Is the CCSD density matrix that of any state? H₃S⁺ with S–H at 2.7 Å, (6e, 6o)

The model geometry is C3v, with these bond lengths in Å: each S–H 1.36. Angle: H1–S–H2 95°. From there S–H1, S–H2 and S–H3 are set to 2.7 Å, the pieces moving rigidly. H is the Coulomb Hamiltonian of 6 electrons in the 6 natural orbitals of a ¹A′ CASSCF/cc-pVDZ solution, with 6 inner orbitals (5 a′, 1 a″) kept full. This finite model is defined by its integrals in double precision, and its lower bounds say nothing about the continuum.

Orbitals (Cs labels; main atomic weights):
1 (a′): σ(S–H1); S 3p 60%, H1 1s 26%
2 (a″): σ(S–H2, S–H3); S 3p 60%, H2/H3 1s 40%
3 (a′): σ(S–H); S 3p 60%, H 1s 40%
4 (a′): σ*(S–H); H 1s 59%, S 3p 40%
5 (a′): σ*(S–H1); H1 1s 39%, S 3p 39%
6 (a″): σ*(S–H2, S–H3); H2/H3 1s 59%, S 3p 39%

The determinant Φ with occupations |222000⟩ lies at −398.3746 hartree. E is H's lowest singlet eigenvalue, in millihartree (mEh) from there, and −E will be called the correlation energy. Which positivity conditions do the CCSD moments break, and does that take the CCSD energy below E?

Energy bounds are rounded outwards (lower ones down, upper ones up), and the Hartree–Fock, MP2, CCSD and CCSD(T) energies towards E. The bounds' gaps, and the percentages that follow, come from the printed numbers.

⟨H⟩ is linear in the one- and two-electron density matrices (the moments), so its minimum under conditions that every state obeys is a lower bound, here certified in interval arithmetic. The minimizing moments are called the optimum. With annihilators a, occupations n = a†a and their total N, ⟨B†B⟩ ≥ 0 for any linear combination B of monomials aa (D), a†a† (Q) or a†a (G). For aaa (T1) or a†aa (T2), the three-electron terms cancel in ⟨B†B + BB†⟩ ≥ 0. The moments are spin-invariant, and obey the sum rules ⟨X(N − 6)⟩ = ⟨XS_z⟩ = 0 for X = 1 or a†a.

Full CI (95 ¹A′ functions) gives a state Ψ with the leading weights |222000⟩ 0.360, |121110⟩ 0.095, |211101⟩ 0.095, |022020⟩ 0.069, |202002⟩ 0.069, |112011⟩ 0.068. Ψ proves E ≤ −311.988 and is numerically exact, so a lower bound's gap to that is its own slack. MP2, CCSD (iterated from the CISD amplitudes) and CCSD(T) are floating-point values for the same H, on the restricted Hartree–Fock solution that Φ relaxes to. Its HOMO–LUMO gap is 0.30 hartree. In mEh from Φ, it lies at −17.590, MP2 at −204.807, CCSD at −382.268 and CCSD(T) at −381.326.

The CCSD moments are symmetrized matrix elements between its left (Λ) and right states. They obey the sum rules and give its energy, but since the two states differ, squares need not be positive. Like the optima, they are uncertified. In this selection, n with no arrow counts both spins, and S is an orbital's spin.
rounded mean of | Ψ | CCSD | DQG+T1+T2 | DQG
n₁, n₂ | 1.472 | 0.739 | 1.474 | 1.505
n₃ | 1.444 | 0.650 | 1.449 | 1.470
n₄ | 0.557 | 1.341 | 0.552 | 0.530
n₅, n₆ | 0.528 | 1.265 | 0.526 | 0.495
a†₅↑a†₅↓a₁↓a₁↑ | −0.300 | −0.427 | −0.300 | −0.319
a†₄↑a†₄↓a₃↓a₃↑ | −0.289 | −0.549 | −0.290 | −0.297
a†₄↑a†₄↓a₁↓a₁↑ | −0.041 | 0.260 | −0.040 | −0.073
S₄·S₅ | −0.081 | −0.101 | −0.083 | −0.086
S₁·S₃ | −0.081 | −0.102 | −0.083 | −0.086

An eigenvalue is the least value of a condition's mean square over B with coefficients of norm 1. For the CCSD moments:
condition | eigenvalue | its operator B
D | −0.54 | 0.67 a₃↓a₃↑ + 0.51 a₄↓a₄↑ − 0.28 a₁↓a₁↑ − 0.28 a₂↓a₂↑ − 0.26 a₅↓a₅↑ + …
Q | −0.53 | 0.67 a†₄↑a†₄↓ + 0.51 a†₃↑a†₃↓ − 0.28 a†₅↑a†₅↓ − 0.28 a†₆↑a†₆↓ − 0.27 a†₁↑a†₁↓ + …
G | −2.3 | 0.34 n₃↑ + 0.34 n₃↓ + 0.33 n₁↑ + 0.33 n₁↓ + 0.33 n₂↑ + …
T1 | −0.97 | 0.95 a₆↑a₅↑a₄↑ + 0.18 a₆↑a₃↑a₁↑ − 0.18 a₅↑a₃↑a₂↑ − 0.17 a₄↑a₂↑a₁↑ + …
T2 | −2.5 | 0.32 n₁↓a₅↑ + 0.32 n₁↑a₅↑ + 0.32 n₃↑a₅↑ + 0.31 n₂↑a₅↑ + 0.30 n₃↓a₅↑ + …

CCSD violates D, for example on orbitals 3 [σ(S–H)] and 4 [σ*(S–H)]. Take B₁ = a₄↓a₄↑ and B₂ = a₃↓a₃↑.
rounded mean of | Ψ | CCSD
B₁†B₁ = n₄↑n₄↓ | 0.153 | 0.320
B₂†B₂ = n₃↑n₃↓ | 0.596 | −0.027
B₁†B₂ = a†₄↑a†₄↓a₃↓a₃↑ | −0.289 | −0.549
The last column's −0.027 for B₂ is already impossible, and the cross term makes it worse. For B = B₁ + B₂, ⟨B†B⟩ = 0.320 − 0.027 − 2×0.549 = −0.805, against 0.171 in Ψ.

CCSD violates Q, for example on orbitals 3 [σ(S–H)] and 4 [σ*(S–H)]. Take B₁ = a†₃↑a†₃↓ and B₂ = a†₄↑a†₄↓.
rounded mean of | Ψ | CCSD
B₁†B₁ = (1−n₃↑)(1−n₃↓) = 1 − n₃↑ − n₃↓ + n₃↑n₃↓ | 0.152 | 0.323
B₂†B₂ = (1−n₄↑)(1−n₄↓) = 1 − n₄↑ − n₄↓ + n₄↑n₄↓ | 0.596 | −0.021
B₁†B₂ = a₃↓a₃↑a†₄↑a†₄↓ = a†₄↑a†₄↓a₃↓a₃↑ | −0.289 | −0.549
The last column's −0.021 for B₂ is already impossible, and the cross term makes it worse. For B = B₁ + B₂, ⟨B†B⟩ = 0.323 − 0.021 − 2×0.549 = −0.796, against 0.170 in Ψ.

CCSD violates G, for example on orbitals 3 [σ(S–H)] and 5 [σ*(S–H1)]. For B = a†₅↑a₃↓, B†B = n₃↓(1−n₅↑) = n₃↓ − n₃↓n₅↑ has the mean 0.539 in Ψ, but −0.343 in CCSD.

CCSD violates T1, for example on orbitals 1 [σ(S–H1)], 2 [σ(S–H2, S–H3)] and 3 [σ(S–H)]. For B = a₃↑a₂↑a₁↑ (braces are anticommutators), {B†, B} = n₁↑n₂↑n₃↑ + (1−n₁↑)(1−n₂↑)(1−n₃↑) = 1 − n₁↑ − n₂↑ − n₃↑ + n₁↑n₂↑ + n₁↑n₃↑ + n₂↑n₃↑ has the mean 0.383 in Ψ, but −0.786 in CCSD.

CCSD violates T2, for example on orbitals 3 [σ(S–H)], 5 [σ*(S–H1)] and 6 [σ*(S–H2, S–H3)]. For B = a†₃↓a₆↑a₅↑, {B†, B} = (1−n₃↓)n₅↑n₆↑ + n₃↓(1−n₅↑)(1−n₆↑) = n₃↓ − n₃↓n₅↑ − n₃↓n₆↑ + n₅↑n₆↑ has the mean 0.416 in Ψ, but −0.963 in CCSD.

The lower bounds L are:
conditions | L | gap over −E | seconds
DQ | −854.162 | 174% | 0.05
DQG | −322.023 | 3.2% | 0.07
DQG+T1 | −315.555 | 1.1% | 0.2
DQG+T1+T2 | −312.746 | 0.24% | 0.6
Each comes with an identity ⟨H⟩ − L = a sum of squares, which holds for any moments that obey the sum rules. Split by condition, the certificates found give, in mEh:
certificate | moments | D | Q | G | T1 | T2 | rounding | ⟨H⟩ − L
DQ | Ψ | 270.072 | 272.101 | – | – | – | 0.001 | 542.174
DQ | CCSD | 251.579 | 220.314 | – | – | – | 0.001 | 471.894
DQG | Ψ | 1.460 | 0.783 | 7.790 | – | – | 0.002 | 10.035
DQG | CCSD | −54.727 | −9.865 | 4.345 | – | – | 0.002 | −60.245
DQG+T1 | Ψ | 0.812 | 0.069 | 0.749 | 1.936 | – | 0.001 | 3.567
DQG+T1 | CCSD | −82.973 | −2.556 | −12.404 | 31.219 | – | 0.001 | −66.713
DQG+T1+T2 | Ψ | 0.065 | 0.005 | 0.242 | 0.004 | 0.440 | 0.002 | 0.758
DQG+T1+T2 | CCSD | −60.805 | −3.709 | −14.529 | −0.029 | 9.549 | 0.001 | −69.522

DQG already shows that CCSD is below E, and DQG+T1+T2 puts it at least 69.522 mEh below (about 22% of −E). The most negative term of the DQG certificate is from D. DQG already shows that CCSD(T) is below E, and DQG+T1+T2 puts it at least 68.580 mEh below (about 22% of −E). MP2 is at least 107.181 mEh above E (about 34% of −E).